Landau levels with both Rashba and Dresselhaus coupling

An electron in the continuum plane has H = ½π² + 0.6(σ_xπ_y − σ_yπ_x) + 0.8(σ_xπ_x − σ_yπ_y) − 0.25σ_z, with π = p + ½(−y, x) for a field B = 1, Pauli matrices σ and ħ = m = e = 1. With n the Landau index, the parity (−1)ⁿσ_z is conserved. Enclose E, the lowest Landau level of parity −1.

Bounds, including intermediate ones, are rounded outwards (lower ones down, upper ones up). Relative gaps and percentages come from the printed numbers.

The state (n, σ_z) has energy (n + ½) − 0.25σ_z. The Rashba term joins (n, ↑) to (n + 1, ↓), with the squared element 2·1·0.6²(n + 1) = 0.72(n + 1). The Dresselhaus term joins (n, ↓) to (n + 1, ↑), with 1.28(n + 1). The sector is a chain with energies aᵢ and bonds bᵢ from i to i + 1:
i | n, spin | aᵢ | bᵢ²
0 | 0, ↓ | 0.75 | 1.28
1 | 1, ↑ | 1.25 | 1.44
2 | 2, ↓ | 2.75 | 3.84
3 | 3, ↑ | 3.25 | 2.88
4 | 4, ↓ | 4.75 | 6.4
5 | 5, ↑ | 5.25 | 4.32
6 | 6, ↓ | 6.75 | 8.96
7 | 7, ↑ | 7.25 | 5.76
8 | 8, ↓ | 8.75 | 11.52
9 | 9, ↑ | 9.25 | 7.2
10 | 10, ↓ | 10.75 | 14.08
11 | 11, ↑ | 11.25 | 8.64

Completing the square on the lowering operator leaves 0.5 − 0.25 − 0.72 = −0.47 for ↑ and 0.5 + 0.25 − 1.28 = −0.53 for ↓, so H ≥ −0.53.

Cutting the chain gives upper bounds. For lower bounds, Cauchy–Schwarz trades each bond b of the tail for shifts −w and −b²/w of its two sites. If the tail then stays above ε, there are at most as many levels below ε as negative pivots dᵢ = aᵢ − ε − bᵢ²/dᵢ₊₁.

Keep 5 sites, with w alternating between 1.3 and 0.73 from b₄ on. Site 5 becomes 5.25 − 0.73 − 6.4/1.3 ≥ −0.404, and site 6 becomes 6.75 − 1.3 − 4.32/0.73 ≥ −0.468. Every two sites these rise by 0.031 and 0.027. At ε = −0.501:
  d₄ = 5.251 − 1.3 ≈ 3.951
  d₃ = 3.751 − 2.88/3.951 ≈ 3.02207
  d₂ = 3.251 − 3.84/3.02207 ≈ 1.980348
  d₁ = 1.751 − 1.44/1.980348 ≈ 1.023855
  d₀ = 1.251 − 1.28/1.023855 ≈ 0.00082
With no negative pivots, E ≥ −0.501. The plain cut at ε = −0.489 has
  d₄ = 5.239
  d₃ = 3.739 − 2.88/5.239 ≈ 3.18928
  d₂ = 3.239 − 3.84/3.18928 ≈ 2.03497
  d₁ = 1.739 − 1.44/2.03497 ≈ 1.03137
  d₀ = 1.239 − 1.28/1.03137 ≈ −0.0021
With one negative pivot, E ≤ −0.489.

Keep 10 sites, with w alternating between 0.73 and 1.3 from b₉ on. Site 10 becomes 10.75 − 1.3 − 7.2/0.73 ≥ −0.41301370, and site 11 becomes 11.25 − 0.73 − 14.08/1.3 ≥ −0.31076924. Every two sites these rise by 0.027 and 0.031. At ε = −0.50039362:
  d₉ = 9.75039362 − 0.73 ≈ 9.0203936
  d₈ = 9.25039362 − 11.52/9.0203936 ≈ 7.9732875
  d₇ = 7.75039362 − 5.76/7.9732875 ≈ 7.02798144
  d₆ = 7.25039362 − 8.96/7.02798144 ≈ 5.975489855
  d₅ = 5.75039362 − 4.32/5.975489855 ≈ 5.027440338
  d₄ = 5.25039362 − 6.4/5.027440338 ≈ 3.977380005
  d₃ = 3.75039362 − 2.88/3.977380005 ≈ 3.026298865
  d₂ = 3.25039362 − 3.84/3.026298865 ≈ 1.9815169587
  d₁ = 1.75039362 − 1.44/1.9815169587 ≈ 1.0236776594
  d₀ = 1.25039362 − 1.28/1.0236776594 ≈ 0.000000014
With no negative pivots, E ≥ −0.50039362. The plain cut at ε = −0.50039305 has
  d₉ = 9.75039305
  d₈ = 9.25039305 − 11.52/9.75039305 ≈ 8.068902218
  d₇ = 7.75039305 − 5.76/8.068902218 ≈ 7.0365412961
  d₆ = 7.25039305 − 8.96/7.0365412961 ≈ 5.97704018771
  d₅ = 5.75039305 − 4.32/5.97704018771 ≈ 5.02762728897
  d₄ = 5.25039305 − 6.4/5.02762728897 ≈ 3.9774267714
  d₃ = 3.75039305 − 2.88/3.9774267714 ≈ 3.0263068089
  d₂ = 3.25039305 − 3.84/3.0263068089 ≈ 1.9815197194
  d₁ = 1.75039305 − 1.44/1.9815197194 ≈ 1.0236781019
  d₀ = 1.25039305 − 1.28/1.0236781019 ≈ −0.000000016
With one negative pivot, E ≤ −0.50039305.

In exact arithmetic, with gaps relative to the cyclotron energy 1:
sites | first w | lower | upper | relative gap | seconds
1 | 1.3 | −0.6 | 0.8 | 1.4 | 0.03
2 | 0.74 | −0.51 | −0.15 | 0.36 | 0.03
3 | 1.3 | −0.51 | −0.36 | 0.15 | 0.03
4 | 0.73 | −0.501 | −0.464 | 0.037 | 0.04
5 | 1.3 | −0.501 | −0.489 | 0.012 | 0.04
6 | 0.73 | −0.5005 | −0.4985 | 0.0020 | 0.04
8 | 0.73 | −0.500395 | −0.500351 | 4.4e-5 | 0.03
10 | 0.73 | −0.50039362 | −0.50039305 | 5.7e-7 | 0.03
12 | 0.73 | −0.5003936085 | −0.5003936036 | 4.9e-9 | 0.04

The eigenstate's weights on sites 0 to 9 are about 0.3446, 0.4210, 0.1544, 0.0647, 0.0118, 0.0030, 3.6e-4, 6.5e-5, 5.9e-6 and 8.4e-7 (uncertified). They give ⟨σ_z⟩ ≈ −0.022. Second-order perturbation theory from site 0 gives 0.75 − 1.28/0.5 ≈ −1.810, which is below the best lower bound by 131% of 1.

The first three levels of each parity:
parity | level | lower | upper
+1 | 1 | −0.49181 | −0.49180
+1 | 2 | 0.41536 | 0.41537
+1 | 3 | 1.36316 | 1.36317
−1 | 1 | −0.50040 | −0.50039
−1 | 2 | 0.54523 | 0.54524
−1 | 3 | 1.65105 | 1.65106
The ground level has parity −1, and the first gap lies between 0.00858 and 0.00860, against 0.5 without spin–orbit coupling.